Branching on symmetry in a 2-RDM bound: 7 electrons in 7 orbitals of the propargyl radical with its C2–C3 bond stretched to 3.25 Å

The propargyl radical (C₃H₃, SMILES C#C[CH2], with its heavy atoms numbered from the left), with its C2–C3 bond stretched from 1.35 to 3.25 Å. It lies in the yz plane. Bond lengths in Å: C1–C2 1.22. We keep 7 electrons in 7 atom-centred combinations of ROHF/cc-pVDZ orbitals of the doublet, and freeze the other 14. They are 1 = sp(C2→C3), 2 = p(C3→C2), 3 = px(C1), 4 = px(C2), 5 = py(C1), 6 = py(C2), 7 = px(C3).

H = Σ h_pq E_pq + ½ Σ (pq|rs)(E_pq E_rs − δ_qr E_ps), where E_pq = a_p†a_q + b_p†b_q, and a and b annihilate up and down electrons. Our bounds are for this finite model, defined by these rounded integrals, with h_pq = h_qp, (pq|rs) = (qp|rs) = (rs|pq) and all others zero. All energies are in millihartree.
h11 = −2526, h22 = −1725, h33 = −2113, h44 = −2453, h55 = −2113, h66 = −2452, h77 = −1557, h12 = −24, h34 = −144, h37 = 2, h47 = −1, h56 = −144
(11|11) = 616, (11|22) = 232, (11|33) = 280, (11|44) = 533, (11|55) = 280, (11|66) = 533, (11|77) = 194, (22|22) = 596, (22|33) = 133, (22|44) = 187, (22|55) = 133, (22|66) = 187, (22|77) = 520, (33|33) = 616, (33|44) = 353, (33|55) = 553, (33|66) = 343, (33|77) = 115, (44|44) = 625, (44|55) = 343, (44|66) = 560, (44|77) = 157, (55|55) = 616, (55|66) = 353, (55|77) = 115, (66|66) = 625, (66|77) = 157, (77|77) = 584
(12|12) = 5, (13|13) = 4, (14|14) = 70, (15|15) = 4, (16|16) = 70, (17|17) = 1, (24|24) = 1, (26|26) = 1, (27|27) = 33, (34|34) = 7, (35|35) = 32, (36|36) = 1, (45|45) = 1, (46|46) = 32, (56|56) = 7
(11|12) = −8, (11|34) = −19, (11|56) = −19, (22|12) = −19, (22|34) = −2, (22|47) = −1, (22|56) = −2, (33|12) = −6, (33|34) = −10, (33|47) = −1, (33|56) = −10, (44|12) = −8, (44|34) = −10, (44|47) = −2, (44|56) = −9, (55|12) = −6, (55|34) = −10, (55|47) = −1, (55|56) = −10, (66|12) = −8, (66|34) = −9, (66|47) = −1, (66|56) = −10, (77|12) = −20, (77|34) = −2, (77|47) = −2, (77|56) = −2
(12|34) = 1, (12|56) = 1, (13|14) = −10, (13|23) = −1, (13|24) = −1, (14|17) = 1, (14|23) = 2, (14|24) = 3, (14|27) = 2, (15|16) = −10, (15|25) = −1, (15|26) = −1, (16|25) = 2, (16|26) = 3, (17|27) = −1, (34|56) = 5, (35|46) = 5, (36|45) = 1

We want a narrow window on the energy E of the lowest doublet. Does symmetry help more than further positivity conditions? The variational 2-RDM (two-electron reduced density matrix) lower bound, or bootstrap, is a semidefinite program. Its unknowns are the one- and two-body moments (expectation values), and it minimizes ⟨H⟩ under conditions that the true state meets. The moments that it finds, the minimizer, need not be those of any state. They can be taken real, and averaged over spin rotations and the changes of orbitals' signs that leave H unchanged. For an open shell, averaging over rotations makes the program smaller but the bound weaker. We start with the sum rules ⟨N⟩ = 7, ⟨E_pq N⟩ = 7⟨E_pq⟩ and ⟨S²⟩ = ¾, and with ⟨O†O⟩ ≥ 0 for every O that removes two electrons (the P condition), adds two (Q) or moves one (G). Our plan from the start is to branch on a symmetry. In the first step we compare that with some cheap conditions, and then we set a target for the gap. At each later step we try further conditions, going on to larger ones, up to a limit, if none gains much. We shortlist them by their results, and from that list keep the cheapest that meets the target, or else the cheapest that gains at least three quarters as much as the best.

For orbital 1, say, α1 = a1†a1, β1 = b1†b1, α1′ = 1 − α1, n1 = E11, q1 = n1 − 1, S1 is its spin, and s1 projects on single occupation. A configuration lists the number of electrons in each orbital. The upper bound comes from a trial state, here the lowest doublet eigenvector, at −9431.860. Its main configurations, with their weights rounded down, are 1111111 33.4%, 1102111 8.6%, 1111021 8.6%, 1111201 8.0%, 1120111 8.0%, 2011111 7.3%. Numbers are computed in floating point unless they are called proved. Proved bounds are rounded outwards. Unproved energies and gains can be off by 1 in their last digit, as we round them so that they add up. Working uses the printed numbers, an expectation value given without working uses the unrounded moments, and a 0 may be a small number rounded.

Step 1. P, Q and G give −9457.336, which leaves a gap of 25.476. We show a few of the moments, rounded, in units of 10⁻³. We mostly pick ones that differ a lot from the trial state's, or that a test below depends on.
moment | meaning | trial state | minimizer
q1 | excess electrons in sp(C2→C3) | 163 | 267
s1 | sp(C2→C3) singly occupied | 786 | 706
q1q2 | excess electrons in sp(C2→C3) times excess electrons in p(C3→C2) | −212 | −242
S1·S7 | spin correlation of sp(C2→C3) and px(C3) | −180 | −225
S3·S7 | spin correlation of px(C1) and px(C3) | 23 | 57
E41² | a pair from sp(C2→C3) to px(C2) | −7 | −43
E61² | a pair from sp(C2→C3) to py(C2) | −8 | −44
Against the trial state, the minimizer changes the terms of H that move no electrons by −44.17. Among the others, it saves most on moving a pair from sp(C2→C3) to py(C2) (−2.56), then a pair from sp(C2→C3) to px(C2) (−2.50), then two electrons from sp(C2→C3) to py(C1) and py(C2) (−0.92).

To find the numbered tests, we scan thousands of simple inequalities at the minimizer, and pick a few that it breaks, favouring short ones with a large estimated gain. For contrast, we sometimes add one that it meets.

(1) X = q1 + q2, the electrons in sp(C2→C3) and p(C3→C2) less 2, takes integer values, so X² ≥ X.
⟨X⟩ = ⟨q1 + q2⟩ = 267 + (−184) = 83
⟨X²⟩ = ⟨2 − s1 − s2 + 2 q1q2⟩ = 2000 − 706 − 782 + 2(−242) = 28
⟨½X(X − 1)⟩ = ½(28) − ½(83) = −27.5, which is impossible. The trial state gives 1.7.

Erdahl's T2 condition is ⟨O†O + OO†⟩ ≥ 0 for any sum O of products of a creator followed by two annihilators. The three-body terms cancel. Three sets in braces give the orbitals for each of O's three factors. We can ask that a few orbitals have a positive reduced density matrix, with only the electron numbers and spins that the other orbitals can complete. Its higher moments are new unknowns, shared with any other condition on those orbitals.
A condition's cost is its number of Lagrange multipliers: one for an equation or inequality, and r(r + 1)/2 for each spin block with r rows, which makes 3724 for P, Q and G. Its least eigenvalue is that of its matrix at the current minimizer, in the moments' units, with a row for each distinct product of operators. Its gain is the rise in the bound when we add it and solve again. A density matrix has a row for each allowed state. Higher moments are chosen to make the least eigenvalue as large as possible, even where kept conditions share them.
To search for good orbitals for a type of condition, we estimate the gains of many choices, solve with up to three of the most promising, and list the best. Other candidates may just take the orbitals of a numbered test. In all we solve with 9 conditions, and list 5.
condition | cost | least eigenvalue | gain
(1) alone | 1 | – | 0.994
(1) for every choice of orbitals | 21 | – | 0.994
density matrix of {1,2,7} | 105 | −2.6 | 10.698
T2 on {1,2}†{3,5}{3,4,6} | 308 | −15 | 3.664
density matrices of {1,2,7}, {1,3,4} and {1,5,6} | 315 | −2.6 | 15.396

Now consider symmetry. Every term of H changes the number of electrons in {1,2}, {5,6} or {3,4,7} by an even amount, so an eigenstate can be taken to have a definite parity there, which is that of the number of singly occupied orbitals.
{1,2} is even in the trial state, which requires s1 − s2 = 0. The minimizer has ⟨s1 − s2⟩ = 706 − 782 = −76, which shows that it mixes in the other parity.
{5,6} is even in the trial state, which requires −s5 + s6 = 0. The minimizer has ⟨−s5 + s6⟩ = −651 + 638 = −13, which shows that it mixes in the other parity.
{3,4,7} is odd in the trial state, which requires four inequalities. The minimizer does worst on 1 − s3 + s4 − s7 ≥ 0, with ⟨1 − s3 + s4 − s7⟩ = 1000 − 651 + 637 − 976 = 10, which passes this test.

We can add the density matrix of such a set with both parities, or branch: solve once with only its even states and once with only its odd ones, and take the lower of the two bounds.
orbitals | both parities | even | odd | gain
{1,2} | −9455.745 | −9454.268 | −9405.438 | 3.068
{5,6} | −9457.159 | −9456.161 | −9341.158 | 1.175
{3,4,7} | −9456.881 | −9397.330 | −9455.949 | 1.387
As planned, we branch. Going by the table, we pick {1,2}, which gains less than the best of the conditions above, even though we put a low cap on their cost. The density matrix with both parities already gives 1.591 of that gain. Adding all of T1 instead, as defined below, would gain 17.916 at a cost of 6958. The odd branch is already above the trial state, so only the even one needs more work, and its gap is 22.408. We set a target of 3. From now on, a density matrix keeps only the states that can occur in that branch.

Step 2.
moment | meaning | trial state | minimizer
q1 | excess electrons in sp(C2→C3) | 163 | 211
S2·S7 | spin correlation of p(C3→C2) and px(C3) | 139 | 156
S6·S7 | spin correlation of py(C2) and px(C3) | −26 | −8
E61² | a pair from sp(C2→C3) to py(C2) | −8 | −28
E21q7 | an electron from sp(C2→C3) to p(C3→C2), times excess electrons in px(C3) | 0 | 91

T1 is like T2, but for products of three annihilators. The negative eigenvalues of the whole T1 matrix, over spin orbitals, add up to −768 in those units, with most weight on products of the orbitals 156 (8%), 134 (8%), 127 (8%) and 277 (7%). Those of T2 add up to −2888, led by 1†12 (4%), 2†12 (4%), 2†34 (2%) and 2†56 (2%).

(2) W = 3 S1·S2 − 5 S2·S7 vanishes unless p(C3→C2) has an unpaired electron. If only orbital 1 has one too, W ≥ −9/4, and if only 7 has, W ≥ −5/4. If both have, W is −½ in the quartet and −3 or 4 in the doublets. So W ≥ −3 s2.
⟨3 s2 + 3 S1·S2 − 5 S2·S7⟩ = 3(764) + 3(−539) − 5(156) = −105, which is impossible. The trial state gives 89.

(3) This tests the amplitude for moving an electron from sp(C2→C3) to p(C3→C2) with the T2 operators u = b1†a7b7 and v = b2†a7b7, writing (u,v) for ⟨u†v + vu†⟩.
(u,u) = ⟨β1′α7β7 + β1α7′β7′⟩ = ⟨½ − ½ s7 − ½ q1q7⟩ = 500 − ½(976) − ½(33) = −4.5, which is already impossible
(v,v) = ⟨β2′α7β7 + β2α7′β7′⟩ = ⟨½ − ½ s7 − ½ q2q7⟩ = 500 − ½(976) − ½(−35) = 29.5
(u,v) = ⟨b2†b1 − b2†b1α7 − b2†b1β7⟩ = ⟨−½ E21q7⟩ = −½(91) = −45.5
For O = 2u + v, (O,O) = 4(−4.5) + 29.5 + 4(−45.5) = −170.5, which is impossible. The trial state gives 0.7.

T2′ extends T2 by letting each of its two squares add its own single annihilators, on any of the same orbitals, to O. Braces limit O to some orbitals. Doublet or quartet limits O to that spin.
We solve with 16 conditions, and list 9.
condition | cost | least eigenvalue | gain
T2 on {1,2}†{7}{7} | 3 | −36 | 1.254
density matrix of {1,2,7} | 37 | −6.0 | 8.021
quartet T2 on {1,2,7} | 45 | −14 | 0.249
T2′ on {1,7} | 81 | −4.9 | 0.067
doublet T1 on {1}{3,4,5}{3,4,6} | 105 | −13 | 2.590
T2 on {1,2}†{3,6}{4,5} | 172 | −16 | 4.779
(2) for every choice of orbitals | 210 | – | 0.637
(3) for every choice of orbitals | 210 | – | 1.195
density matrices of {1,2,7}, {1,3,4} and {1,5,6} | 247 | −6.0 | 12.397
We keep the density matrices of {1,2,7}, {1,3,4} and {1,5,6}, and the gap falls to 10.011.

Step 3. The unit is now 10⁻⁴.
moment | meaning | trial state | minimizer
S3·S6 | spin correlation of px(C1) and py(C2) | −370 | −595
S5·S7 | spin correlation of py(C1) and px(C3) | 224 | 421
E64² | a pair from px(C2) to py(C2) | −173 | −449
E13E71 | electrons from px(C1) to sp(C2→C3) and from sp(C2→C3) to px(C3) | −76 | −1029
E63E54 | electrons from px(C1) to py(C2) and from px(C2) to py(C1) | 258 | 729

The negative eigenvalues of T1 add up to −4456, led by 127 (9%), 567 (7%), 134 (7%) and 145 (4%). Those of T2 add up to −19661, led by 1†12 (3%), 7†12 (2%), 2†12 (2%) and 1†17 (2%).

(4) This tests the amplitude for moving two electrons from px(C1) and px(C2) to py(C1) and py(C2) with the T2 operators u = b1†a3a4, v = b1†a5a6 and w = b1†a1a2.
(u,u) = ⟨β1′α3α4 + β1α3′α4′⟩ = ⟨¼ − ¼ q1q3 − ¼ q1q4 + ¼ q3q4 + ⅓ S1·S3 + ⅓ S1·S4 + ⅓ S3·S4⟩ = 23
(v,v) = ⟨β1′α5α6 + β1α5′α6′⟩ = ⟨¼ − ¼ q1q5 − ¼ q1q6 + ¼ q5q6 + ⅓ S1·S5 + ⅓ S1·S6 + ⅓ S5·S6⟩ = 18
(w,w) = ⟨α1β1′α2 + α1′β1α2′⟩ = ⟨½ s1 + ⅔ S1·S2⟩ = 379
(u,v) = ⟨a5†a6†a4a3⟩ = ⟨⅙ E53E64 − ⅙ E63E54⟩ = −47
(u,w) = ⟨a3†a4†a2a1⟩ = ⟨⅙ E31E42 − ⅙ E41E32⟩ = 44
(v,w) = ⟨a5†a6†a2a1⟩ = ⟨⅙ E51E62 − ⅙ E61E52⟩ = 29
For O = 6u + 6v − w, (O,O) = 36(23) + 36(18) + 379 + 72(−47) − 12(44) − 12(29) = −2405, which is impossible. The trial state gives 632. Mixing in 2405/3037 ≈ 79% of the trial state would repair it, so alone it can close at most that much of the gap.

(5) This tests the amplitude for moving an electron from px(C1) to px(C3) with the T2 operators u = E17a7 and v = E17a3.
(u,u) = ⟨½ − ½ s7 − ½ q1q7⟩ = 5000 − ½(9961) − ½(32) = 3.5
(v,v) = ⟨½ − ½ q1q3 − ½ q1q7 + ½ q3q7 − 2 S1·S7⟩ = 5000 − ½(245) − ½(32) + ½(−17) − 2(−2042) = 8937
(u,v) = ⟨−½ E73 + ½ E73n7 − ½ E73q1 − ½ E13E71⟩ = −½(−55) + ½(234) − ½(203) − ½(−1029) = 557.5
For O = 20u − v, (O,O) = 400(3.5) + 8937 − 40(557.5) = −11963, which is impossible. The trial state gives 6484. So alone it can close at most 11963/18447 ≈ 65% of the gap.

We solve with 23 conditions, and list 12.
condition | cost | least eigenvalue | gain
(5) alone | 1 | – | 0.078
(4) alone | 1 | – | 0.530
(4) with any coefficients | 6 | −33 | 0.533
density matrix of {1,2,7} | 37 | 0 | 0.000
quartet T2 on {4,5,6} | 45 | −1.9 | 0.001
T2′ on {3,7} | 81 | −0.23 | 0.000
T2 on {3,4,7}†{1,2}{1,2} | 84 | −164 | 0.438
(5) for every choice of orbitals | 210 | – | 0.078
T2′ on {1,2}†{7}{3,4,7} | 220 | −127 | 0.202
T2′ on {1,7}†{4,6}{3,5,7} | 744 | −155 | 0.549
T1 on {1,2,3,4,7} | 875 | −186 | 1.217
density matrix of {1,3,5,6} | 935 | −0.84 | 3.119
The last addition has cut the gain of the density matrix of {1,2,7} from 8.021 to 0.000. We keep the density matrix of {1,3,5,6}, and the gap falls to 6.892.

Step 4.
moment | meaning | trial state | minimizer
S4·S5 | spin correlation of px(C2) and py(C1) | −370 | −534
S5·S7 | spin correlation of py(C1) and px(C3) | 224 | 557
E21 | an electron from sp(C2→C3) to p(C3→C2) | 7032 | 7088
E31E42 | electrons from sp(C2→C3) to px(C1) and from p(C3→C2) to px(C2) | 167 | 416
E51E62 | electrons from sp(C2→C3) to py(C1) and from p(C3→C2) to py(C2) | 167 | 484
Against the trial state, the minimizer changes the terms of H that move no electrons by −10.43. Among the others, it saves most on moving an electron from sp(C2→C3) to p(C3→C2) (−1.18), then a pair from sp(C2→C3) to px(C2) (−0.94), then an electron from px(C2) to px(C3) (−0.73).

The negative eigenvalues of T1 add up to −4023, led by 127 (11%), 567 (8%), 134 (7%) and 277 (4%). Those of T2 add up to −16448, led by 1†12 (4%), 2†12 (3%), 7†12 (3%) and 2†34 (2%).

(6) While px(C3) holds one electron, the other orbitals have spin 0 or 1, to make ½ in all. Then S7·S = ½(S² + S7² − (S − S7)²) is ¾ or −¼. So S7·S ≤ ¾ s7.
⟨S7·S⟩ = ⟨¾ s7 + S1·S7 + S2·S7 + S3·S7 + S4·S7 + S5·S7 + S6·S7⟩ = ¾(9955) + (−1957) + 1432 + 323 + (−355) + 557 + (−262) ≈ 7204
⟨¾ s7 − S7·S⟩ = ¾(9955) − 7204 ≈ 262, so it holds. The trial state gives 484.

(7) This tests the amplitude for moving two electrons from sp(C2→C3) and p(C3→C2) to py(C1) and py(C2) with the T2 operators u = b1†a1a2, v = b1†a3a4, w = b1†a5a6 and x = b7†a2a7.
(u,u) = ⟨α1β1′α2 + α1′β1α2′⟩ = ⟨½ s1 + ⅔ S1·S2⟩ = 350
(v,v) = ⟨β1′α3α4 + β1α3′α4′⟩ = ⟨¼ − ¼ q1q3 − ¼ q1q4 + ¼ q3q4 + ⅓ S1·S3 + ⅓ S1·S4 + ⅓ S3·S4⟩ = 18
(w,w) = ⟨β1′α5α6 + β1α5′α6′⟩ = ⟨¼ − ¼ q1q5 − ¼ q1q6 + ¼ q5q6 + ⅓ S1·S5 + ⅓ S1·S6 + ⅓ S5·S6⟩ = 39
(x,x) = ⟨α2α7β7′ + α2′α7′β7⟩ = ⟨½ s7 + ⅔ S2·S7⟩ = 5932
(u,v) = ⟨a3†a4†a2a1⟩ = ⟨⅙ E31E42 − ⅙ E41E32⟩ = 39
(u,w) = ⟨a5†a6†a2a1⟩ = ⟨⅙ E51E62 − ⅙ E61E52⟩ = 69
(u,x) = ⟨a1†b7†b1a7⟩ = ⟨−⅔ S1·S7⟩ = 1304
(v,w) = ⟨a5†a6†a4a3⟩ = ⟨⅙ E53E64 − ⅙ E63E54⟩ = −29
(v,x) = 0
(w,x) = 0
For O = 5u − 5v − 5w − x, (O,O) = 25(350) + 25(18) + 25(39) + 5932 − 50(39) − 50(69) − 10(1304) + 50(−29) + 10(0) + 10(0) = −3783, which is impossible. The trial state gives 4054. So alone it can close at most 3783/7837 ≈ 48% of the gap.

We solve with 21 conditions, and list 9.
condition | cost | least eigenvalue | gain
(7) alone | 1 | – | 0.127
(6) alone | 1 | – | 0.000
quartet T2 on {1,2,3,7} | 300 | −76 | 0.190
T2′ on {1,2,4} | 606 | −39 | 0.044
T2′ on {2,3,4,7}†{1}{2,3,7} | 673 | −113 | 0.549
doublet T1 on {1,2}{1,2,3}{2,3,4,5,6,7} | 820 | −171 | 0.690
T1 on {1,2,3,4,7} | 875 | −194 | 1.233
quartet T2 on {1,2,3,4,7} | 1275 | −127 | 0.797
density matrices of {1,3,4,5} and {1,3,4,6} | 1870 | −0.68 | 2.829
We keep the density matrices of {1,3,4,5} and {1,3,4,6}, and the gap falls to 4.063.

Step 5.
moment | meaning | trial state | minimizer
S4·S7 | spin correlation of px(C2) and px(C3) | −267 | −584
S5·S7 | spin correlation of py(C1) and px(C3) | 224 | 549
S6·S7 | spin correlation of py(C2) and px(C3) | −262 | −231
E21 | an electron from sp(C2→C3) to p(C3→C2) | 7032 | 7107
E74 | an electron from px(C2) to px(C3) | 189 | 742

The negative eigenvalues of T1 add up to −3878, led by 127 (10%), 567 (10%), 134 (6%) and 124 (4%). Those of T2 add up to −15774, led by 1†12 (4%), 2†12 (3%), 7†12 (3%) and 7†56 (2%).

(8) This tests the spins and occupations of py(C1), py(C2) and px(C3) with the T2 operators u = E75a6 and v = E76a5.
(u,u) = ⟨½ + ½ q5q6 − ½ q5q7 − ½ q6q7 − 2 S5·S7⟩ = 5000 + ½(−3614) − ½(−3) − ½(8) − 2(549) = 2092.5
(v,v) = ⟨½ + ½ q5q6 − ½ q5q7 − ½ q6q7 − 2 S6·S7⟩ = 5000 + ½(−3614) − ½(−3) − ½(8) − 2(−231) = 3652.5
(u,v) = ⟨−¼ − ¼ q5q6 + ¼ q5q7 + ¼ q6q7 − S5·S6 + S5·S7 + S6·S7⟩ = −2500 − ¼(−3614) + ¼(−3) + ¼(8) − (−4601) + 549 + (−231) ≈ 3324
For O = 4u − 3v, (O,O) = 16(2092.5) + 9(3652.5) − 24(3324) = −13423.5, which is impossible. The trial state gives 5152.

We solve with 23 conditions, and list 12.
condition | cost | least eigenvalue | gain
(8) for every choice of orbitals | 210 | – | 0.036
T2 on {5,6,7} | 423 | −182 | 0.033
T2′ on {1,2,6} | 606 | −80 | 0.060
T2 on {1,2,3,4,5,6}†{1,2}{1,2,6} | 1347 | −126 | 0.345
T1 on {1,2,5,7}{1,2,5,7}{1,4,6,7} | 1411 | −210 | 0.516
T2′ on {1,2,3,4,5,6}†{1,2}{1,2,5} | 2001 | −127 | 0.337
T1 on {1,2,7}{1,2,5,7}{2,3,4,5,6,7} | 2398 | −220 | 0.859
T2′ on {1,2,5,6}†{1,2,5}{1,2,5,6} | 2646 | −184 | 0.224
T1 on {1,2,3,4,6,7} | 2695 | −186 | 0.828
T2′ on {1,2,3,5,6,7}†{1,2}{1,2,3,6,7} | 6789 | −295 | 1.320
all of T1 | 6958 | −231 | 1.488
T2′ on {1,2,3,5,7} | 10455 | −261 | 1.140
We keep T2′ on {1,2,3,5,6,7}†{1,2}{1,2,3,6,7}, and the gap falls to 2.743.

That meets the target. Without branching, the same additions and the density matrix of {1,2} with both parities would leave 2.764. For comparison, the even branch would leave 5.925 with all of T1 at a cost of 6958, or 1.517 with all of T2′ at a cost of 74781.

For the member of the multiplet with Sz = S, which S₊ annihilates, instead of the average over rotations, P, Q and G alone would cost 10675 and leave an energy gap of 18.381.

For the conditions that we kept, the Lagrange multipliers write H as a constant plus terms with nonnegative expectation values (a sum-of-squares certificate, too long to print). Rounding them and the trial state, checking in exact arithmetic and rounding the result outwards proves that the odd branch is at least −9405.438, and that −9434.604 ≤ E ≤ −9431.860.
Evaluating the certificate in the trial state shows where the remaining gap is, rounded so as to add up: 0.090 in P, 0.138 in Q, 1.412 in G, 0.185 in the density matrices of {1,2,7}, {1,3,4} and {1,5,6}, 0.109 in the density matrix of {1,3,5,6}, 0.268 in the density matrices of {1,3,4,5} and {1,3,4,6} and 0.541 in T2′ on {1,2,3,5,6,7}†{1,2}{1,2,3,6,7}. The other condition has under 0.001.